Gap between bands −2 and −1 of a Dirac cone in a hexagonal superlattice with plane group p6mm

In the infinite plane, H = σ·p + U + mσz with p = −i∇ and

U = 0
m = 0.1 − 0.2 C₁ + 0.2 C₂ − 0.1 C₃
C₁ = cos x + cos y + cos(x − y)
C₂ = cos(2x − y) + cos(x − 2y) + cos(x + y)
C₃ = cos 2x + cos 2y + cos(2x − 2y)

The coordinates are the phases of the reciprocal basis vectors b₁ and b₂, the second anticlockwise of the first, and energies are in units of ħ|b₁| times the cone's velocity. Reciprocal vectors G = (h, j) have integer entries, and |G|² = h² + hj + j². Number the bands in order as …, −1, 1, …, continuing from the bare cones. Bound Δ = min E₋₁(k) − max E₋₂(k).

Bounds, including those on ‖W‖ and |k| below, are rounded outwards (lower ones down, upper ones up). Percentages and bounds on Δ come from the printed numbers.

Subdivision bounds the two entries of W = U + mσz: −0.21 ≤ 0.1 − 0.2 C₁ + 0.2 C₂ − 0.1 C₃ ≤ 1.16 and −1.16 ≤ −0.1 + 0.2 C₁ − 0.2 C₂ + 0.1 C₃ ≤ 0.21. So ‖W‖ ≤ 1.16.

H has no lowest level, so a truncated matrix A gives no bound by itself. In the window |E| < 0.95, and for |k| ≤ 0.578, an omitted wave keeps a margin d = |G| − 0.578 − 1.16 − 0.95. If every d is positive, the omitted block of H − E has an inverse between ±1/d, even while W is being switched on. So by the Schur complement, with N states kept, bands −2 and −1 lie between levels N/2 − 1 and N/2 of A − R and the same levels of A + R, where R = Σ W|p⟩⟨p|W/d over the omitted states. A bound counts only if it falls inside the window. Where a coarse search puts the edges:

states | least d | E₋₂ at K, in A | certified | E₋₁ at K, in A | certified
14 | (√3 − 0.578) − 2.11 ≈ −0.96 | −0.5668 | no bound | −0.4367 | no bound
38 | (√7 − 0.578) − 2.11 ≈ −0.04 | −0.5549 | no bound | −0.4460 | no bound
86 | (√13 − 0.578) − 2.11 ≈ 0.92 | −0.5613 | [−0.5625, −0.5601] | −0.4503 | [−0.4509, −0.4497]
170 | (√25 − 0.578) − 2.11 ≈ 2.31 | −0.56132 | [−0.56133, −0.56131] | −0.45023 | [−0.45023, −0.45022]

In A, E₋₂ is too low with 14 states and too high with 38 states, and E₋₁ is too low with 86 states and too high with 14 or 38 states. The lattice's symmetries, with the spin turned to match and time reversed for each reflection, leave 1/12 of the zone, a triangle with corners Γ = (0, 0), M = (1/2, 0) and K = (1/3, 1/3).

k | bare cones | E₋₂ | E₋₁
Γ | −1.00, 0 | [−0.824, −0.823] | [−0.080, −0.079]
M | −0.50, −0.50 | [−0.564, −0.563] | [−0.405, −0.404]
K | −0.58, −0.58 | [−0.562, −0.561] | [−0.451, −0.450]

A is affine in k. On a triangle, the top Ritz value of A + R in the centre's states up to band −2 is convex, and so greatest at a corner. Six triangles give E₋₂ ≤ −0.529:

corners | top Ritz value there
Γ, (1/4, 0), (1/6, 1/6) | −0.815, −0.707, −0.685
(1/6, 1/6), (1/3, 1/12), (1/4, 1/4) | −0.686, −0.615, −0.599
(1/4, 0), (1/3, 1/12), (1/6, 1/6) | −0.706, −0.616, −0.687
(1/4, 0), M, (1/3, 1/12) | −0.700, −0.529, −0.618
(1/4, 1/4), (1/3, 1/12), K | −0.601, −0.606, −0.532
(1/3, 1/12), M, K | −0.600, −0.546, −0.529

For E₋₁, add to A − R a large multiple of the projector on the centre's states up to band −2. By its rank, the least eigenvalue is still at most the level that bounds E₋₁. That is concave, and so least at a corner. Six triangles give E₋₁ ≥ −0.476:

corners | least eigenvalue there
Γ, M, (1/6, 1/6) | −0.087, −0.463, −0.278
(1/6, 1/6), (1/3, 1/12), (1/4, 1/4) | −0.280, −0.354, −0.396
(1/4, 1/4), (1/3, 1/12), (1/3, 5/24) | −0.394, −0.355, −0.419
(1/4, 1/4), (1/3, 5/24), K | −0.400, −0.418, −0.473
(1/3, 1/12), (5/12, 1/6), K | −0.375, −0.431, −0.476
(1/3, 1/12), M, (5/12, 1/6) | −0.370, −0.414, −0.432

Conversely, E₋₂ ≥ −0.56133 at K and E₋₁ ≤ −0.45022 there too, so Δ ≤ 0.11111. The slack is the distance to that, as a share of its size. Now bisect the worst cell repeatedly, each half keeping its parent's bound if that is better.

triangles | max E₋₂ ≤ | min E₋₁ ≥ | Δ ≥ | slack | time
6 + 6 | −0.529 | −0.476 | 0.053 | 52% | 0.6 s
24 + 24 | −0.5588 | −0.4504 | 0.1084 | 2.4% | 2.9 s
100 + 24 | −0.56131 | −0.45033 | 0.11098 | 0.12% | 7.1 s

So 0.11098 ≤ Δ ≤ 0.11111. Discarding the cells whose bounds rule them out puts the maximum within 0.0046 of K and the minimum within 0.0091 of K, up to symmetry.